Antiferromagnetic spin-1 bosons on the fishbone chain at filling 1

Each site of the infinite fishbone chain (a backbone of A sites, each with two B sites hanging from it) holds any number of spin-1 bosons, with Cartesian components a, b, c, total number n and total spin S. An A site (1/3 of all) has 2 backbone bonds and 2 side bonds, and a B site has 1 side bond.
H = −Σ_backbone K_ij − Σ_side K_ij + Σ u_i, with K_ij = a_i†a_j + b_i†b_j + c_i†c_j + h.c. and u = (3/2)n(n − 1) + 0.3(S² − 2n).
Bound e, the lowest energy per site at mean density ⟨n⟩ = 1.

Bounds and percentage ranges are rounded outwards (lower ends down, upper ends up). Gaps and other percentages come from the printed numbers.

Anderson's bound writes H as a sum of overlapping cluster Hamiltonians h, each at least its lowest level. A chemical potential handles the density: replacing u by v = u + 0.4n shifts e by 0.4. Each h conserves N = Σ n, so small N can be diagonalized (levels at or near the minimum are rounded down, to certified floors). For the tail of large N, h is bounded by a sum of one-site floors, since ±K_ij ≤ n_i + n_j, and S² ≥ 0 gives u ≥ −2.1n + (3/2)n².
A backbone bond has h = −K₁₂ + ¼(v₁ + v₂). For N = 0…5 the lowest levels are 0, −0.9, −1.588, −1.8033, −1.795, −1.284. For whole n the floor is 0.375n² − 1.425n ≥ 0.6n − 2.7 on each end, so h ≥ 0.6N − 5.4, which is at least −1.8 from N = 6 on.
A side bond, from A to B, has h = −K₁₂ + ¼v₁ + v₂. For N = 0…4 the lowest levels are 0, −0.761, −1.1469, −0.793, −0.055. For whole n the floor is 0.375n² − 1.425n ≥ n − 3.9 on A and 1.5n² − 2.7n ≥ n − 2.2 on B, so h ≥ N − 6.1, which is at least −1.1 from N = 5 on.
So e ≥ −0.4 + 1/3 × (−1.8033) + 2/3 × (−1.1469) ≥ −1.766.

Trial states bound e from above. The best Gutzwiller product of one-site states that was found has probabilities P(0), P(1), … ≈ 0.135, 0.432, 0.331, 0.090, 0.011, 0.001, <0.001, … with a condensate amplitude of 1.14 on A, and 0.318, 0.575, 0.103, 0.004, <0.001, … with a condensate amplitude of 0.80 on B. From its unrounded amplitudes, on-site energy 0.8353 and hopping −2.0731 give e ≤ −1.237. Products of clusters of 2 and 1 sites, holding 1/2 of the side bonds, give −1.261. Matrix-product states of bond dimension 2, 4 and 8 give −1.303, −1.320 and −1.334.

In the table, a cluster's bonds first have equal weights within a class, each with its share of its ends. Then each u, n and bond gets its own weight. The chemical potential is optimized for every entry. Sectors up to the listed N are certified one by one, on symmetric states, which hold the lowest level by Perron–Frobenius. An asterisk means that the tail's floor is reached, so a higher N could do better. Gaps from the reweighted bounds to −1.334 are relative to T = 2.10, the size of the hopping energy in the matrix-product state.
clusters | sites | N ≤ | states in the largest sector | e ≥ (equal) | e ≥ (reweighted) | gap | seconds
bonds | 2, 2 | 11 | 4368 | −1.765 | −1.681* | 17% | 0.9
pairs of adjacent bonds of one class | 3, 3 | 10 | 22194 | −1.579 | −1.569 | 11% | 4

Once averaged over the lattice's symmetries, a state has the same ⟨n⟩, ⟨u⟩ and ⟨K⟩ throughout each class, and reweighting exploits that. The optimum of the equally weighted pairs of adjacent bonds of one class has these uncertified averages:
part | averages | its best share of the class's u or K
α: 1 A site of degree 2 | ⟨n⟩ = 1.65, ⟨u⟩ = 2.44 | 0.43
β: 2 A sites of degree 1 | ⟨n⟩ = 1.67, ⟨u⟩ = 2.34 | 0.27
2 backbone bonds α–β | ⟨K⟩ = 3.19 | 1.00
γ: 1 A site of degree 2 | ⟨n⟩ = 1.35, ⟨u⟩ = 1.21 | 0.30
δ: 2 B sites of degree 1 | ⟨n⟩ = 0.75, ⟨u⟩ = 0.18 | 1.00
2 side bonds γ–δ | ⟨K⟩ = 1.86 | 1.00
After reweighting, ⟨u⟩ = 1.38 on A sites, ⟨K⟩ = 2.60 on backbone bonds, ⟨u⟩ = 0.22 on B sites and ⟨K⟩ = 1.97 on side bonds. Leaving the weights of n or of u unoptimized gives −1.572 or −1.578. With all weights free, also making equivalent sites agree on every P(n) up to n = 4 gives −1.565. Thus −1.565 ≤ e ≤ −1.334, and the Gutzwiller bound is too high by 4.6% to 16% of T.

With the hopping scaled by s, using reweighted bonds:
s | e ≥ | Gutzwiller e ≤
1/4 | −0.223 | −0.037
1/2 | −0.647 | −0.324
3/4 | −1.131 (limited by the tail) | −0.744
5/4 | −2.261 (limited by the tail) | −1.775
3/2 | −2.848 (limited by the tail) | −2.341
2 | −4.078 (limited by the tail) | −3.532
As e is concave in s, the true hopping energy at s = 1 is at least (−4.078 + 1.334)/1 = −2.744 and at most (−1.334 + 0.223)/0.75 < −1.481.